Temple and Lehmann bounds for the attractive Hellmann potential in the g wave

In the continuum in three dimensions, H = −½∇² + V(r) in atomic units, with V(r) = −(1 + 0.5e^(−5r))/r. Bound the lowest level E with ℓ = 4, using N-term polynomials in r times r⁵ e^(−0.2r) or in r² times r⁵ e^(−0.0035r²) as reduced radial functions. Errors are relative to the binding energy.

Bounds are rounded outwards (lower ones down, upper ones up), and Temple's parameter ρ is rounded down. Errors and the gap come from the printed numbers; errors marked "under" are worst cases, rounded up.

Temple's bound, E ≥ ⟨H⟩ − σ²/(ρ − ⟨H⟩) with σ² = ⟨H²⟩ − ⟨H⟩², follows from (H − E)(H − ρ) ≥ 0. It needs a ρ above ⟨H⟩ and no higher than the rest of this sector's spectrum. Interval arithmetic shows V + 10/r² ≥ −0.011676 + 0.0031782192/sinh²(0.031r) − 0.0300199102 sech²(0.031r). That Pöschl–Teller potential, a constant plus ½[α²s(s − 1)/sinh²(αr) − α²b(b + 1) sech²(αr)] with α = 0.031, s = 3.12 and b = 7.42, adds ½[−α²(b − s − 2n)²] to that constant for n nodes. It therefore has its second level at −0.011676 + ½[−(0.031·2.3)²] ≈ −0.014218, so take ρ = −0.0143. For reference, node counting gives −0.0200000001 < E < −0.0199999999. The tables give the N-term Ritz upper bound, that state's variance and Temple bound, and Lehmann's lower bound. Brackets give errors from the middle of the node count's interval.

For u = r⁵ e^(−0.2r), Hu/u = −0.02 − 0.5e^(−5r)/r. ⟨e^(−5r)/r⟩ = 1024/5147278302366225 ≈ 1.98940×10⁻¹³, so ⟨H⟩ ≈ −0.02000000000. The square is 0.0004 + 0.02e^(−5r)/r + 0.25e^(−10r)/r², so ⟨H²⟩ ≈ 0.0004000000 + 4×10⁻¹⁵ + 8×10⁻¹⁷ ≈ 0.0004000000 and σ² ≈ 8.186×10⁻¹⁷, from unrounded values. Temple subtracts (8.186×10⁻¹⁷)/0.005700 ≈ 1.436×10⁻¹⁴.
With u normalized and ru added, the matrices of 1, H and H² are S ≈ [[1, 27.5], [27.5, 825]], H ≈ [[−0.02, −0.55], [−0.55, −16]] and G ≈ [[0.0004, 0.011], [0.011, 0.314444]]. From the unrounded entries, Ritz's equation is λ² + 0.03272727273λ + 0.0002545454546 ≈ 0. Lehmann's bound, the best Temple bound in the span, is the root below ρ of det(G − ρH − λ(H − ρS)), here λ² + 0.025253693120λ + 0.00010507386239 ≈ 0.
N | Ritz | its σ² | its Temple bound | Lehmann
1 | −0.02000000000 (under 5×10⁻⁷%) | 8.19×10⁻¹⁷ | −0.02000000001 (under 6×10⁻⁷%) | −0.02000000001 (under 6×10⁻⁷%)
2 | −0.02000000000 (under 5×10⁻⁷%) | 8.19×10⁻¹⁷ | −0.02000000001 (under 6×10⁻⁷%) | −0.02000000001 (under 6×10⁻⁷%)
3 | −0.02000000000 (under 5×10⁻⁷%) | 8.19×10⁻¹⁷ | −0.02000000001 (under 6×10⁻⁷%) | −0.02000000001 (under 6×10⁻⁷%)
At N = 3, the Ritz state's innermost 1% of probability carries over 99% of σ², and its outermost 1% carries under 1%.

For u = r⁵ e^(−0.0035r²), Hu/u = −1/r + 0.0385 − 0.0000245r² − 0.5e^(−5r)/r. ⟨1/r⟩ = 64√70/(7875√π) ≈ 0.0383622, ⟨r²⟩ = 5500/7 ≈ 785.714 and ⟨e^(−5r)/r⟩ ≈ 1.93635×10⁻¹⁵, so ⟨H⟩ ≈ −0.0191122. The square is 1/r² − 0.077/r + 0.00148225 + 0.000049r − 0.0000018865r² + 0.00000000060025r⁴ + e^(−5r)/r² − 0.0385e^(−5r)/r + 0.0000245r e^(−5r) + 0.25e^(−10r)/r², so ⟨H²⟩ ≈ 0.0015555556 − 0.0029538893 + 0.0014822500 + 0.0013426770 − 0.0014822500 + 0.0004379375 + 1×10⁻¹⁵ − 7×10⁻¹⁷ + 2×10⁻¹⁹ + 5×10⁻¹⁹ ≈ 0.000382281 and σ² ≈ 0.000017005. Temple subtracts 0.000017005/0.0048122 ≈ 0.003534.
Adding r²u gives S ≈ [[1, 785.714], [785.714, 729592]], H ≈ [[−0.0191122, −15.0266], [−15.0266, −12978.1]] and G ≈ [[0.000382281, 0.298276], [0.298276, 249.789]]. From the unrounded entries, Ritz's equation is λ² + 0.0294807λ + 0.000198163 ≈ 0. Lehmann's is λ² + 0.0216564λ − 0.0000195766 ≈ 0.
N | Ritz | its σ² | its Temple bound | Lehmann
1 | −0.01911 (4.5%) | 0.0000170 | −0.0227 (14%) | −0.0227 (14%)
2 | −0.01911 (4.5%) | 0.0000170 | −0.0227 (14%) | −0.0226 (13%)
3 | −0.01978 (1.1%) | 8.18×10⁻⁶ | −0.0213 (6.5%) | −0.02082 (4.1%)
4 | −0.01979 (1.1%) | 7.98×10⁻⁶ | −0.0213 (6.5%) | −0.02081 (4.1%)
6 | −0.019932 (0.34%) | 4.39×10⁻⁶ | −0.02072 (3.6%) | −0.02041 (2.1%)
8 | −0.019972 (0.14%) | 2.59×10⁻⁶ | −0.02043 (2.2%) | −0.02024 (1.2%)
At N = 8 (1.3 s), the Ritz state's innermost 1% of probability carries 62% of σ², and its outermost 1% carries 4%.

With ρ = −0.0143, the tables give at best −0.02000000001 ≤ E ≤ −0.02000000000, a gap of 5.0×10⁻⁸%.